Ground-state bootstrap of a loop of four Josephson junctions

Superconducting islands 1, 2 and 3 and the ground, 0, are joined by the junctions 1–0, 1–2 (area 0.75), 2–3 (area 2, flux phase π/2) and 3–0 (two pairs at a time). A junction of the default area, 1, has capacitance C and Josephson energy 4, in units of e²/2C. H = 4nᵀc⁻¹n + V, where c is the capacitance matrix in units of C, nⱼ = −i ∂/∂φⱼ counts Cooper pairs, with no cut-off, and
  V = −4 cos φ₁ − 3 cos(φ₁ − φ₂) + 8 sin(φ₂ − φ₃) − 4 cos 2φ₃.
Bound the ground energy E₀ on both sides.

Bounds, including derived ones, are rounded outwards (lower ones down, upper ones up). Gaps and growth factors come from the printed numbers.

Here c = [1.75, −0.75, 0; −0.75, 2.75, −2; 0, −2, 3], so the charging energy is (68n₁² + 72n₁n₂ + 48n₁n₃ + 84n₂² + 112n₂n₃ + 68n₃²)/23. The ground state is invariant under (φ₁, φ₂, φ₃) → (−φ₁, −φ₂, −φ₃ + π). For an angle θ, write i[H, θ] = 2κm with [θ, m] = i, and V′ = i[m, V]. The stationarity of m sin tθ is the recursion 2κt⟨m cos tθ m⟩ = ⟨V′ sin tθ⟩ − ½κt³⟨cos tθ⟩. For instance, at t = 1:
  θ = φ₁: κ = 68/23, m = (17n₁ + 9n₂ + 6n₃)/17, V′ = (68 sin φ₁ + 24 sin(φ₁ − φ₂) + 24 cos(φ₂ − φ₃) + 48 sin 2φ₃)/17
    ⟨m cos θ m⟩ = (391 − 289⟨cos φ₁⟩ + 138⟨cos φ₂⟩ − 391⟨cos 2φ₁⟩ − 138⟨cos(2φ₁ − φ₂)⟩ + 138⟨sin(φ₁ + φ₂ − φ₃)⟩ − 276⟨cos(φ₁ + 2φ₃)⟩ + 276⟨cos(φ₁ − 2φ₃)⟩ + 138⟨sin(φ₁ − φ₂ + φ₃)⟩)/1156
  θ = φ₁ − φ₂: κ = 80/23, m = 0.4n₁ − 0.6n₂ − 0.4n₃, V′ = 1.6 sin φ₁ + 3 sin(φ₁ − φ₂) − 1.6 cos(φ₂ − φ₃) − 3.2 sin 2φ₃
    ⟨m cos θ m⟩ = (345 + 184⟨cos φ₂⟩ − 184⟨sin(φ₁ − φ₃)⟩ − 400⟨cos(φ₁ − φ₂)⟩ − 184⟨cos(2φ₁ − φ₂)⟩ − 345⟨cos(2φ₁ − 2φ₂)⟩ + 368⟨cos(φ₁ − φ₂ + 2φ₃)⟩ − 368⟨cos(φ₁ − φ₂ − 2φ₃)⟩ − 184⟨sin(φ₁ − 2φ₂ + φ₃)⟩)/1600

For a real periodic F, H is the local energy ε = (H exp F)/exp F plus a positive form in the operators ∂ⱼ − ∂ⱼF. Take
  F = 0.61 cos φ₁ + 0.43 cos(φ₁ − φ₂) − 1.37 sin(φ₂ − φ₃) + 0.24 cos 2φ₃
  ∂₁F = −0.61 sin φ₁ − 0.43 sin(φ₁ − φ₂)
  ∂₂F = 0.43 sin(φ₁ − φ₂) − 1.37 cos(φ₂ − φ₃)
  ∂₃F = 1.37 cos(φ₂ − φ₃) − 0.48 sin 2φ₃
  ε = (−327095 − 252600 cos φ₁ − 41968 cos φ₂ + 63257 cos 2φ₁ + 47128 sin(φ₁ − φ₃) − 173000 cos(φ₁ − φ₂) + 39456 sin(φ₂ + φ₃) + 646000 sin(φ₂ − φ₃) − 133600 cos 2φ₃ + 41968 cos(2φ₁ − φ₂) − 50142 sin(φ₁ + φ₂ − φ₃) + 35136 cos(φ₁ + 2φ₃) − 35136 cos(φ₁ − 2φ₃) − 50142 sin(φ₁ − φ₂ + φ₃) + 36980 cos(2φ₁ − 2φ₂) − 33024 cos(φ₁ − φ₂ + 2φ₃) + 33024 cos(φ₁ − φ₂ − 2φ₃) + 47128 sin(φ₁ − 2φ₂ + φ₃) − 187690 cos(2φ₂ − 2φ₃) − 39456 sin(φ₂ − 3φ₃) + 39168 cos 4φ₃)/115000
A sum of squares proves ε ≥ −10.4, so E₀ ≥ −10.4.

At level L, an operator O combines products of up to L of V's exponentials, and of up to L − 1 with one nⱼ. Every state has ⟨O†O⟩ ≥ 0, and the ground state is stationary and has ⟨O†[H, O]⟩ ≥ 0 too. The least and greatest ⟨H⟩ that they allow bound E₀, by exactly checked semidefinite duals. The gap is from the lower bound to the best trial energy, relative to the zero-point energy, E₀ − min V ≈ 8.53.

L | operators | lower, from ⟨O†O⟩ alone | lower | upper | gap | seconds
1 | 12 | −10.94 | −10.45 | none | 0.18 | 0.06
2 | 68 | −9.03 | −8.971 | −5.05 | 0.0067 | 9

Trial states give E₀ ≤ −5.85 (a product state) and E₀ ≤ −8.914 (all |nⱼ| ≤ 9). With constraints left out at level 2:

restriction | lower | distance from the best trial energy grows by
only multiples of one term's angle | −9.23 | ×5.5
⟨O†[H, O]⟩ ≥ 0 only at level 1, stationarity kept | −9.02 | ×1.9
no product of two exponentials | −9.71 | ×14

The constraints bound other means too. The last two columns are uncertified.

mean of | certified at level 2, with ⟨H⟩ ≤ the trial energy | an optimum of ⟨O†O⟩ ≥ 0 at level 1 | product state
cos φ₁ | [0.622, 0.687] | 0.74 | 0.67
cos(φ₁ − φ₂) | [0.489, 0.589] | 0.71 | 0.39
sin(φ₂ − φ₃) | [−0.833, −0.817] | −0.84 | −0.62
cos 2φ₃ | [0.256, 0.352] | 0.50 | 0.48

O = sin φ₁ − sin(φ₁ − φ₂) − 0.9 cos(φ₂ − φ₃) − 0.2 sin 2φ₃ has zero mean, ⟨O[H, O]⟩ ≤ 2.727 and ⟨O²⟩ ≥ 1.005, so E₁ − E₀ ≤ 2.714 (diagonalization gives 1.222). The harmonic approximation min V + ½Σω, with min V ≈ −17.440 and ω ≈ 5.13, 5.50, 9.94, gives −7.155, which is provably too high.